Bosons with pair hopping on the honeycomb lattice at filling 1/2

Each site of the infinite honeycomb lattice holds any number of bosons, n = b†b. A site has 3 neighbours.
H = −Σ_⟨ij⟩ K_ij + Σ u_i, with K_ij = b_i†b_j + (1/3)b_i†²b_j² + h.c. and u = 3n(n − 1).
Bound e, the lowest energy per site at mean density ⟨n⟩ = 1/2.

Bounds and percentage ranges are rounded outwards (lower ends down, upper ends up). Gaps and other percentages come from the printed numbers.

Anderson's bound writes H as a sum of overlapping cluster Hamiltonians h, each at least its lowest level. A chemical potential handles the density: replacing u by v = u + 1.4n shifts e by 0.7. Each h conserves N = Σ n, so small N can be diagonalized (levels at or near the minimum are rounded down, to certified floors). For the tail of large N, h is bounded by a sum of one-site floors, since K_ij ≤ κ_i + κ_j with κ = (2/3)n + (1/3)n².
A bond has h = −K₁₂ + (1/3)(v₁ + v₂). On |1, 1⟩, |2, 0⟩ (symmetrized) it is [14/15, −2; −2, 34/15]. For N = 0…2 the lowest levels are 0, −0.5334, −0.508. For whole n the floor is (2/3)n² − 1.2n ≥ 0.7n − 37/30 on each end, so h ≥ 0.7N − 37/15, which is at least −0.3667 from N = 3 on. So e ≥ −0.7 + 3/2 × (−0.5334) ≥ −1.501.

For the star of bonds around a site, let h be 0.56u + 1.04n at the centre, plus the mean of 0.44u + 1.19n − 1.5K over its 3 neighbours. For N = 0…5 the lowest levels are 0, −0.206, −0.2079, −0.038, 0.329, 0.917. For whole n the floor is 1.18n² − 1.64n ≥ 0.6n − 1.06 on the centre and (41/150)n² − (113/300)n ≥ 0.6n − 0.86 on each of 3 tips, so h ≥ 0.6N − 3.64, which is at least −0.04 from N = 6 on. The stars add up to H with u replaced by u + 2.23n, so e ≥ −1.115 − 0.2079 ≥ −1.323.

Trial states bound e from above. The best Gutzwiller product of one-site states that was found has probabilities P(0), P(1), … ≈ 0.551, 0.400, 0.046, 0.003, <0.001, … with |⟨b⟩| = 0.68. From its unrounded amplitudes, on-site energy 0.3274 and hopping −1.491 give e ≤ −1.163. Products of clusters of 2 sites, holding 1/3 of the bonds, give −1.173. Those of 4 sites, holding 1/2 of the bonds, give −1.179.

In the table, a cluster's bonds first have equal weights within a class, each with its share of its ends. Then each u, n and bond gets its own weight. The chemical potential is optimized for every entry. Sectors up to the listed N are certified one by one, on symmetric states, which hold the lowest level by Perron–Frobenius. A double star is a bond and every bond that touches it. A ball of radius 2 has the sites within two steps of one, and their bonds. Gaps from the reweighted bounds to −1.179 are relative to T = 1.48, the size of the hopping energy in the cluster product.
clusters | sites | N ≤ | states in the largest sector | e ≥ (equal) | e ≥ (reweighted) | gap | seconds
bonds | 2 | 24 | 13 | −1.501 | −1.501 | 22% | 0.09
stars | 4 | 6 | 23 | −1.324 | −1.323 | 9.7% | 0.09
double stars | 6 | 9 | 364 | −1.285 | −1.277 | 6.6% | 0.4
hexagons | 6 | 9 | 185 | −1.290 | −1.290 | 7.5% | 0.1
balls of radius 2 | 10 | 17 | 116356 | −1.261 | −1.245 | 4.5% | 66

Once averaged over the lattice's symmetries, a state has the same ⟨n⟩, ⟨u⟩ and ⟨K⟩ throughout each class, and reweighting exploits that. The optimum of the equally weighted balls of radius 2 has these uncertified averages:
part | averages | its best share of the class's u or K
α: 1 site of degree 3 | ⟨n⟩ = 0.48, ⟨u⟩ = 0.226 | 0.32
β: 3 sites of degree 3 | ⟨n⟩ = 0.51, ⟨u⟩ = 0.231 | 0.51
γ: 6 sites of degree 1 | ⟨n⟩ = 0.50, ⟨u⟩ = 0.200 | 0.17
3 bonds α–β | ⟨K⟩ = 0.93 | 0.62
6 bonds β–γ | ⟨K⟩ = 1.01 | 0.38
After reweighting, ⟨u⟩ = 0.238 on sites and ⟨K⟩ = 0.99 on bonds. Leaving the weights of n, of u or of the bonds unoptimized gives −1.252, −1.256 or −1.260. With all weights free, also making equivalent sites agree on every P(n) up to n = 4 adds nothing visible. At the reweighted optimum (−1.245) the 10-site cluster has N = 5, and P(n) ≈ 0.539, 0.424, 0.036, 0.001, <0.001, … on a site of degree 3, against 0.548, 0.407, 0.043, 0.002, <0.001, … in the cluster product. Thus −1.245 ≤ e ≤ −1.179, and the Gutzwiller bound is too high by 1.0% to 5.6% of T.

With the hopping scaled by s, using reweighted double stars:
s | e ≥ | Gutzwiller e ≤ | its largest |⟨b⟩|
1/4 | −0.263 | −0.213 | 0.57
1/2 | −0.571 | −0.483 | 0.62
3/4 | −0.912 | −0.804 | 0.66
5/4 | −1.657 | −1.546 | 0.69
As e is concave in s, the true hopping energy at s = 1 is at least (−1.657 + 1.179)/0.25 = −1.912 and at most (−1.179 + 0.263)/0.75 < −1.221.